Effective mass along ∇x from the ground state's density, in a hexagonal lattice with plane group p6

In the infinite continuum, H = −∇² + (∇²√ρ)/√ρ has ground state √ρ, where

ρ = 1 + 0.15 C₁ + 0.15 C₂ − 0.2 C₃
C₁ = cos x + cos y + cos(x − y)
C₂ = cos(2x − y) + cos(x − 2y) + cos(x + y)
C₃ = cos(3x − y) + cos(2x − 3y) + cos(x + 2y)

The coordinates are the phases of the reciprocal basis vectors, in which ∇² = ∂x² + ∂x∂y + ∂y². For small k along ∇x the lowest band is φ|k|². Bound φ = m/m*, which is also a mean-field condensate's superfluid fraction at this density.

Bounds are rounded outwards (lower ones down, upper ones up). Percentages come from the printed numbers.

For periodic u, the state √ρ exp(iκ(x + u)) has energy κ²J, where J = ⟨ρ|∇(x + u)|²⟩ is a mean over the cell. The best u is exact to order κ², so φ = min J. Subdividing the cell proves 0.24 ≤ ρ ≤ 1.6, so φ ≥ 0.24. By Cauchy–Schwarz, any conserved current also gives a lower bound. A uniform one gives φ ≥ 1/⟨1/ρ⟩ ≥ 0.83. At fixed x, ρ averages to 1 + 0.15 cos x, so the best u(x) gives the harmonic mean of that, φ ≤ 0.989.

Any u has a residual r = ∇·ρ∇(x + u), and correcting it would lower J by exactly ⟨r (−∇·ρ∇)⁻¹ r⟩. Replacing ρ there by its extremes puts the minimum between J − R/0.24 and J − R/1.6, where R = ⟨r (−∇²)⁻¹ r⟩. These 34 waves are needed, with −∇²f = tf:

wave | t | mean square
f₁ = sin x | 1 | 1/2
f₂ = sin(x − y) | 1 | 1/2
f₃ = sin y | 1 | 1/2
f₄ = sin(2x − y) | 3 | 1/2
f₅ = sin(x + y) | 3 | 1/2
f₆ = sin(3x − y) | 7 | 1/2
f₇ = sin(2x − 3y) | 7 | 1/2
f₈ = sin(x + 2y) | 7 | 1/2
f₉ = sin(x − 2y) | 3 | 1/2
f₁₀ = sin 2x | 4 | 1/2
f₁₁ = sin(2x − 2y) | 4 | 1/2
f₁₂ = sin 2y | 4 | 1/2
f₁₃ = sin(3x − 2y) | 7 | 1/2
f₁₄ = sin(2x + y) | 7 | 1/2
f₁₅ = sin(x − 3y) | 7 | 1/2
f₁₆ = sin 3x | 9 | 1/2
f₁₇ = sin(3x − 3y) | 9 | 1/2
f₁₈ = sin 3y | 9 | 1/2
f₁₉ = sin(4x − 2y) | 12 | 1/2
f₂₀ = sin(2x + 2y) | 12 | 1/2
f₂₁ = sin(4x − y) | 13 | 1/2
f₂₂ = sin(4x − 3y) | 13 | 1/2
f₂₃ = sin(3x + y) | 13 | 1/2
f₂₄ = sin(x + 3y) | 13 | 1/2
f₂₅ = sin 4x | 16 | 1/2
f₂₆ = sin(4x − 4y) | 16 | 1/2
f₂₇ = sin 4y | 16 | 1/2
f₂₈ = sin(5x − 2y) | 19 | 1/2
f₂₉ = sin(2x + 3y) | 19 | 1/2
f₃₀ = sin(5x − 4y) | 21 | 1/2
f₃₁ = sin(4x + y) | 21 | 1/2
f₃₂ = sin(x − 5y) | 21 | 1/2
f₃₃ = sin(6x − 2y) | 28 | 1/2
f₃₄ = sin(2x + 4y) | 28 | 1/2

∇x·∇C₁ = −f₁ − 0.5 f₂ − 0.5 f₃, ∇x·∇C₂ = −1.5 f₄ − 1.5 f₅ and ∇x·∇C₃ = −2.5 f₆ − 0.5 f₇ − 2 f₈. So u = 0 has r = −0.15 f₁ − 0.075 f₂ − 0.075 f₃ − 0.225 f₄ − 0.225 f₅ + 0.5 f₆ + 0.1 f₇ + 0.4 f₈ and R = 0.15²×(1/2)/1 + 0.075²×(1/2)/1 + 0.075²×(1/2)/1 + 0.225²×(1/2)/3 + 0.225²×(1/2)/3 + 0.5²×(1/2)/7 + 0.1²×(1/2)/7 + 0.4²×(1/2)/7 ≈ 0.06375, giving 0.734 ≤ φ ≤ 0.961, which gains nothing from below. Next vary u in f₁, f₄, f₆ and f₈.

−∇·(C₁∇f₁) = (1/4) f₂ + (1/4) f₃ + (3/4) f₄ + (3/4) f₅ + f₁₀
−∇·(C₂∇f₁) = (1/4) f₂ + (1/4) f₃ + (5/4) f₆ + (1/2) f₁₁ + (1/2) f₁₂ + (5/4) f₁₄
−∇·(C₃∇f₁) = (3/4) f₄ + (1/2) f₁₂ − (1/4) f₁₅ + (3/4) f₁₇ + (3/2) f₂₀ + (7/4) f₂₁
−∇·(C₁∇f₄) = (3/4) f₁ + (3/4) f₂ + (9/4) f₆ + (3/2) f₁₀ + (3/2) f₁₁ + (9/4) f₁₃
−∇·(C₂∇f₄) = (3/4) f₅ + (3/4) f₉ + (9/4) f₁₆ + (9/4) f₁₇ + 3 f₁₉
−∇·(C₃∇f₄) = (3/4) f₁ + (3/4) f₁₅ + (9/4) f₂₃ + 3 f₂₆ + (15/4) f₂₈
−∇·(C₁∇f₆) = (9/4) f₄ + (5/2) f₁₀ + (13/4) f₁₃ + (15/4) f₁₆ + (9/2) f₁₉ + (19/4) f₂₁
−∇·(C₂∇f₆) = (5/4) f₁ + 2 f₁₁ + (11/4) f₁₄ + (17/4) f₂₂ + 5 f₂₅ + (23/4) f₂₈
−∇·(C₃∇f₆) = (7/4) f₇ + (7/4) f₈ + (21/4) f₃₀ + (21/4) f₃₁ + 7 f₃₃
−∇·(C₁∇f₈) = (9/4) f₅ + (5/2) f₁₂ + (13/4) f₁₄ + (15/4) f₁₈ + (9/2) f₂₀ + (19/4) f₂₄
−∇·(C₂∇f₈) = (5/4) f₃ + 2 f₁₀ − (11/4) f₁₅ + (17/4) f₂₃ + 5 f₂₇ + (23/4) f₂₉
−∇·(C₃∇f₈) = (7/4) f₆ − (7/4) f₇ + (21/4) f₃₁ − (21/4) f₃₂ + 7 f₃₄

With coefficients c₁, c₄, c₆ and c₈, J = 1 + 0.15 c₁ + 0.225 c₄ − 0.5 c₆ − 0.4 c₈ + 0.5 c₁² − 0.0375 c₁c₄ + 0.1875 c₁c₆ + 1.5 c₄² + 0.3375 c₄c₆ + 3.5 c₆² − 0.35 c₆c₈ + 3.5 c₈². Near its minimum, u = −0.17 f₁ − 0.09 f₄ + 0.08 f₆ + 0.06 f₈ has J ≈ 0.9446 and
r = 0.001625 f₁ − 0.052125 f₂ − 0.0735 f₃ + 0.011625 f₄ − 0.216 f₅ + 0.02325 f₆ + 0.107 f₇ + 0.008 f₈ + 0.010125 f₉ − 0.00225 f₁₀ + 0.009 f₁₁ − 0.02675 f₁₂ − 0.008625 f₁₃ − 0.030375 f₁₄ + 0.01975 f₁₅ − 0.014625 f₁₆ + 0.004875 f₁₇ − 0.03375 f₁₈ − 0.0135 f₁₉ − 0.0915 f₂₀ − 0.1165 f₂₁ − 0.051 f₂₂ − 0.07875 f₂₃ − 0.04275 f₂₄ − 0.06 f₂₅ − 0.054 f₂₆ − 0.045 f₂₇ − 0.1365 f₂₈ − 0.05175 f₂₉ + 0.084 f₃₀ + 0.147 f₃₁ − 0.063 f₃₂ + 0.112 f₃₃ + 0.084 f₃₄.
Then R ≈ 0.01626 (its largest parts being 48% from f₅, 17% from f₃ and 8.4% from f₂), so 0.876 ≤ φ ≤ 0.935. The best u has the symmetry of ∇x·∇ρ, and all such waves up to a cutoff give:

symmetrized waves in u | J ≤ | φ ≥ | φ ≤ | width/(1 − φ) | time
15 with t ≤ 7 | 0.931 | 0.913 | 0.929 | 21% | 5 ms
36 with t ≤ 19 | 0.9281 | 0.9200 | 0.9269 | 9.2% | 0.8 ms
81 with t ≤ 43 | 0.92560 | 0.92474 | 0.92547 | 0.98% | 1 ms
180 with t ≤ 97 | 0.925288 | 0.925258 | 0.925284 | 0.035% | 7 ms
384 with t ≤ 211 | 0.92527680 | 0.92527617 | 0.92527671 | 0.00072% | 26 ms

So 1.08075777 ≤ m*/m ≤ 1.08075841. Second order in ρ − 1 gives 1 − 0.06375, which is provably too high, by about 15% of 1 − φ.

Changing the modulation gives:

ρ | second order | certified φ
1 + 0.075 C₁ + 0.075 C₂ − 0.1 C₃ | 0.9841 | [0.9831, 0.9832]
1 − 0.075 C₁ − 0.075 C₂ + 0.1 C₃ | 0.9841 | [0.9843, 0.9844]
1 + 0.15 C₂ − 0.2 C₃ | 0.9531 | [0.9479, 0.9480]
1 + 0.15 C₁ − 0.2 C₃ | 0.9531 | [0.9486, 0.9487]
1 + 0.15 C₁ + 0.15 C₂ | 0.9663 | [0.9699, 0.9700]